Two-electron density-matrix bounds for triplet m-xylylene (C₈H₈), (8e, 8o)

The model geometry, chosen for the triplet, is planar C2v, with these bond lengths in Å: C1–C2, C6–C7 1.38; C2–C3, C5–C6 1.43; C2–C8, C6–C8 1.41; C3–C4, C4–C5 1.38; C1–H1, C7–H7 1.07; C1–H2, C7–H6 1.07; C3–H3, C5–H5 1.08; C4–H4 1.08; C8–H8 1.08. Angles: C5–C4–C3 121°, C2–C3–C4 121°, C1–C2–C3 121°, H3–C3–C4 121°, H1–C1–C2 121°, H2–C1–C2 121°. Dihedral: H1–C1–C2–C3 0°. H is the Coulomb Hamiltonian of 8 electrons in the 8 natural orbitals of a ³B₂ CASSCF/6-31G solution, with 24 inner orbitals (14 a₁, 10 b₂) kept full. This finite model is defined by its integrals in double precision, and its lower bounds say nothing about the continuum.

Orbitals (C2v labels; main atomic weights):
1 (b₁): π(C–C); C2/C6 2p 35%, C3/C5 2p 29%, C4 2p 15%
2 (a₂): π(C–C); C2/C6 2p 49%, C1/C7 2p 28%
3 (b₁): π(C–C); C4 2p 35%, C3/C5 2p 21%, C8 2p 19%
4 (b₁): nonbonding π; C1/C7 2p 65%, C8 2p 34%
5 (a₂): nonbonding π; C3/C5 2p 54%, C1/C7 2p 45%
6 (b₁): π*(C–C); C4 2p 35%, C3/C5 2p 22%, C8 2p 18%
7 (a₂): π*(C–C); C2/C6 2p 51%, C1/C7 2p 26%
8 (b₁): π*(C–C); C2/C6 2p 36%, C3/C5 2p 28%, C8 2p 14%

The determinant Φ with occupations |22211000⟩ and unpaired spins up lies at −307.4058 hartree. E is H's lowest triplet eigenvalue, in millihartree (mEh) from there, and −E will be called the correlation energy. How closely does each positivity condition bound E, and what does it forbid?

Energy bounds are rounded outwards (lower ones down, upper ones up). The gaps and percentages that follow come from the printed numbers, and are rounded down where marked ≥.

⟨H⟩ is linear in the one- and two-electron density matrices (the moments), so its minimum under conditions that every state obeys is a lower bound, here certified in interval arithmetic. The minimizing moments are called the optimum. With annihilators a, occupations n = a†a and their total N, ⟨B†B⟩ ≥ 0 for any linear combination B of monomials aa (D), a†a† (Q) or a†a (G). For aaa (T1) or a†aa (T2), the three-electron terms cancel in ⟨B†B + BB†⟩ ≥ 0. With S_z = S = 1, the sum rules are ⟨X(N↑ − 5)⟩ = ⟨X(N↓ − 3)⟩ = ⟨XS₊⟩ = 0 for X = 1 or a†a. They fix 10 ↑↑, 15 ↑↓ and 3 ↓↓ electron pairs, and 3, 15 and 10 hole pairs. The 1,524 distinct moments fill blocks of these sizes.
operators | A₁ | A₂ | B₁ | B₂
D, Q, ΔS_z = 0 | 34 | 0 | 0 | 30
D, Q, ΔS_z = ±1 | 13 | 0 | 0 | 15
G, ΔS_z = 0 | 68 | 0 | 0 | 60
G, ΔS_z = ±1 | 34 | 0 | 0 | 30
T1, ΔS_z = ±1/2 | 0 | 114 | 110 | 0
T1, ΔS_z = ±3/2 | 0 | 31 | 25 | 0
T2, ΔS_z = ±1/2 | 0 | 366 | 370 | 0
T2, ΔS_z = ±3/2 | 0 | 114 | 110 | 0

H couples Φ by V = 94 mEh to a function with occupations |21211010⟩ that lies Δ = 459 above it, so those two alone reach about Δ/2 − √(V² + Δ²/4) = −19. Full CI (1,192 ³B₂ functions) gives a state Ψ with the leading weights |22211000⟩ 0.809, |21211010⟩ 0.046, |22111100⟩ 0.040, |22011200⟩ 0.012, |12211001⟩ 0.012, |21111110⟩ 0.011 and occupations 1.949, 1.894, 1.884, 1.001, 1.001, 0.118, 0.106, 0.048. Ψ proves E ≤ −109.910 and is numerically exact, so a lower bound's gap to that is its own slack. Among cheaper upper bounds, CISD (178 functions) gives −100.2, CISDT (594 functions) gives −107.3 and CISDTQ (1,010 functions) gives −109.741, with excitations counted by orbital occupations.

In the ladder, Pauli caps each spin orbital at one electron. An eigenvalue is the least value of a condition's mean square over B with coefficients of norm 1, and the last column has those below −10⁻⁵ of the next two conditions, at each optimum.
conditions | E ≥ | gap | gap over −E | seconds | eigenvalues
D | −2542 | 2432.09 | 2213% | 2.5 | Q −2.9, G −12
D+Pauli | −1955 | 1845.09 | 1679% | 2.3 | Q −1.0, G −5.1
DQ | −593 | 483.09 | 440% | 2.7 | G −2.2, T1 −0.38
DG | −127.36 | 17.45 | 16% | 3.0 | Q −0.032, T1 −0.037
DQG | −123.56 | 13.65 | 12% | 3.3 | T1 −0.016, T2 −0.028
DQG+T1 | −114.56 | 4.65 | 4.2% | 6.5 | T2 −0.0053
DQG+T2 | −110.508 | 0.598 | 0.54% | 46 | T1 −0.00003
DQG+T1+T2 | −110.507 | 0.597 | 0.54% | 50 | –

D alone lets orbital 2 [π(C–C)] hold 3.86 electrons, and Pauli closes 24% of the D gap.

The D+Pauli optimum violates Q, for example on orbitals 2, 3 [π(C–C)]. For B = a†₂↑a†₃↑, B†B = (1−n₂↑)(1−n₃↑) = 1 − n₂↑ − n₃↑ + n₂↑n₃↑ has the mean 0.003 in Ψ, but −0.806 in that optimum. In all, Q closes 74% of the D+Pauli gap. Imposing this inequality alone gives E ≥ −1940, or 1.1% of the gain from Q. All of Q on these 2 orbitals gives E ≥ −1911, or 3.2% of that gain.

The DQ optimum violates G, for example on orbitals 1, 3 [π(C–C)] and 6, 8 [π*(C–C)]. Take B₁ = a†₁↑a₈↑ and B₂ = a†₃↓a₆↓.
rounded mean of | Ψ | DQ
B₁†B₁ = (1−n₁↑)n₈↑ = n₈↑ − n₁↑n₈↑ | 0.009 | 0.003
B₂†B₂ = (1−n₃↓)n₆↓ = n₆↓ − n₃↓n₆↓ | 0.032 | −0.098
B₁†B₂ = a†₈↑a₁↑a†₃↓a₆↓ = −a†₃↓a†₈↑a₆↓a₁↑ | 0.010 | 0.513
The last column's −0.098 for B₂ is already impossible, and the cross term makes it worse. For B = B₁ − B₂, ⟨B†B⟩ = 0.003 − 0.098 − 2×0.513 = −1.121, against 0.021 in Ψ. In all, G closes 97% of the DQ gap. Imposing this 2×2 block alone gains next to nothing. All of G on these 4 orbitals gives E ≥ −510, or 18% of the gain from G.

The DG optimum violates Q, for example on orbitals 2, 3 [π(C–C)] and 6, 7 [π*(C–C)]. Take B₁ = a†₂↑a†₇↑ and B₂ = a†₃↑a†₆↑.
rounded mean of | Ψ | DG
B₁†B₁ = (1−n₂↑)(1−n₇↑) = 1 − n₂↑ − n₇↑ + n₂↑n₇↑ | 0.010 | 0.003
B₂†B₂ = (1−n₃↑)(1−n₆↑) = 1 − n₃↑ − n₆↑ + n₃↑n₆↑ | 0.009 | −0.002
B₁†B₂ = a₇↑a₂↑a†₃↑a†₆↑ = a†₃↑a†₆↑a₇↑a₂↑ | −0.004 | −0.009
The last column's −0.002 for B₂ is already impossible, and the cross term makes it worse. For B = B₁ + B₂, ⟨B†B⟩ = 0.003 − 0.002 − 2×0.009 = −0.017, against 0.011 in Ψ. In all, Q closes 22% of the DG gap. Imposing this 2×2 block alone gives E ≥ −127.19, or 4.5% of the gain from Q. All of Q on these 4 orbitals gives E ≥ −127.13, or 6.1% of that gain.

The DQG optimum violates T1, for example on orbitals 2 [π(C–C)] and 4, 5 [nonbonding π]. Take B₁ = a₄↓a₄↑a₂↑ and B₂ = a₅↑a₄↓a₄↑ (braces are anticommutators).
rounded mean of | Ψ | DQG
{B₁†, B₁} = n₂↑n₄↑n₄↓ + (1−n₂↑)(1−n₄↑)(1−n₄↓) = 1 − n₂↑ − n₄↑ − n₄↓ + n₂↑n₄↑ + n₂↑n₄↓ + n₄↑n₄↓ | 0.0065 | 0.0089
{B₂†, B₂} = n₄↑n₄↓n₅↑ + (1−n₄↑)(1−n₄↓)(1−n₅↑) | 0.0035 | −0.0002
{B₁†, B₂} = [n₄↑n₄↓ − (1−n₄↑)(1−n₄↓)]a†₂↑a₅↑ = −(1 − n₄↑ − n₄↓)a†₂↑a₅↑ | −0.0025 | −0.0039
The last column's −0.0002 for B₂ is already impossible, and the cross term makes it worse. For B = B₁ + 2B₂, ⟨B†B + BB†⟩ = 0.0089 − 4×0.0002 − 4×0.0039 = −0.0075, against 0.0105 in Ψ. In all, T1 closes 66% of the DQG gap. Imposing this 2×2 block alone gains next to nothing. All of T1 on these 3 orbitals gains next to nothing.

The DQG optimum violates T2, for example on orbitals 1, 3 [π(C–C)], 4, 5 [nonbonding π] and 7 [π*(C–C)]. Take B₁ = a†₄↑a₅↓a₄↓, B₂ = a†₇↑a₄↓a₁↓ and B₃ = a†₇↑a₄↓a₃↓.
rounded mean of | Ψ | DQG
{B₁†, B₁} = (1−n₄↑)n₄↓n₅↓ + n₄↑(1−n₄↓)(1−n₅↓) = n₄↑ − n₄↑n₄↓ − n₄↑n₅↓ + n₄↓n₅↓ | 0.9216 | 0.9277
{B₂†, B₂} = n₁↓n₄↓(1−n₇↑) + (1−n₁↓)(1−n₄↓)n₇↑ | 0.0178 | 0.0244
{B₃†, B₃} = n₃↓n₄↓(1−n₇↑) + (1−n₃↓)(1−n₄↓)n₇↑ | 0.0135 | 0.0050
{B₁†, B₂} = [n₄↓ + (1−n₄↓)]a†₅↓a†₇↑a₄↑a₁↓ = a†₅↓a†₇↑a₄↑a₁↓ | −0.0211 | −0.0221
{B₁†, B₃} = [n₄↓ + (1−n₄↓)]a†₅↓a†₇↑a₄↑a₃↓ = a†₅↓a†₇↑a₄↑a₃↓ | −0.0361 | −0.0584
{B₂†, B₃} = [n₄↓(1−n₇↑) − (1−n₄↓)n₇↑]a†₁↓a₃↓ = (n₄↓ − n₇↑)a†₁↓a₃↓ | −0.0039 | −0.0063
For B = B₁ + 4B₂ + 12B₃, the last column gives ⟨B†B + BB†⟩ = 0.9277 + 16×0.0244 + 144×0.0050 − 8×0.0221 − 24×0.0584 − 96×0.0063 = −0.1451, against 1.7408 in Ψ. In all, T2 closes 96% of the DQG gap. Imposing this 3×3 block alone gains next to nothing. All of T2 on these 5 orbitals gives E ≥ −123.44, or 0.9% of the gain from T2.

T2 closes 87% of the DQG+T1 gap. Its eigenvalue −0.0053 at that optimum belongs to B = 0.42 a†₇↑a₈↑a₁↓ − 0.32 n₈↑a₂↓ + 0.30 a†₇↑a₈↑a₃↓ + 0.24 a†₆↑a₈↑a₂↓ − 0.21 a†₇↑a₆↑a₃↓ + …

The optima's moments, here and above, are uncertified. In this selection, n with no arrow counts both spins, and S is an orbital's spin.
rounded mean of | Ψ | DQG+T1+T2 | DQG+T1 | DQG | DQ
n₁ | 1.949 | 1.948 | 1.948 | 1.943 | 1.000
n₂ | 1.894 | 1.893 | 1.889 | 1.892 | 1.000
n₃ | 1.884 | 1.882 | 1.873 | 1.866 | 1.000
n₄, n₅ | 1.001 | 1.001 | 1.002 | 1.001 | 1.000
n₆ | 0.118 | 0.120 | 0.128 | 0.134 | 1.000
n₇ | 0.106 | 0.108 | 0.110 | 0.108 | 1.000
n₈ | 0.048 | 0.048 | 0.047 | 0.054 | 1.000
a†₆↑a†₆↓a₃↓a₃↑ | −0.112 | −0.112 | −0.111 | −0.115 | −0.110
a†₇↑a†₇↓a₂↓a₂↑ | −0.090 | −0.091 | −0.093 | −0.093 | −0.423
a†₈↑a†₈↓a₁↓a₁↑ | −0.039 | −0.039 | −0.038 | −0.036 | −0.040
S₄·S₅ | 0.238 | 0.238 | 0.236 | 0.233 | 0.161
S₃·S₆ | 0.015 | 0.015 | 0.015 | 0.017 | 0.462

So −110.507 ≤ E ≤ −109.910. CISD provably holds at least 100.2/123.56 ≥ 81.0% of the correlation energy by DQG, and 100.2/110.507 ≥ 90.6% by DQG+T1+T2.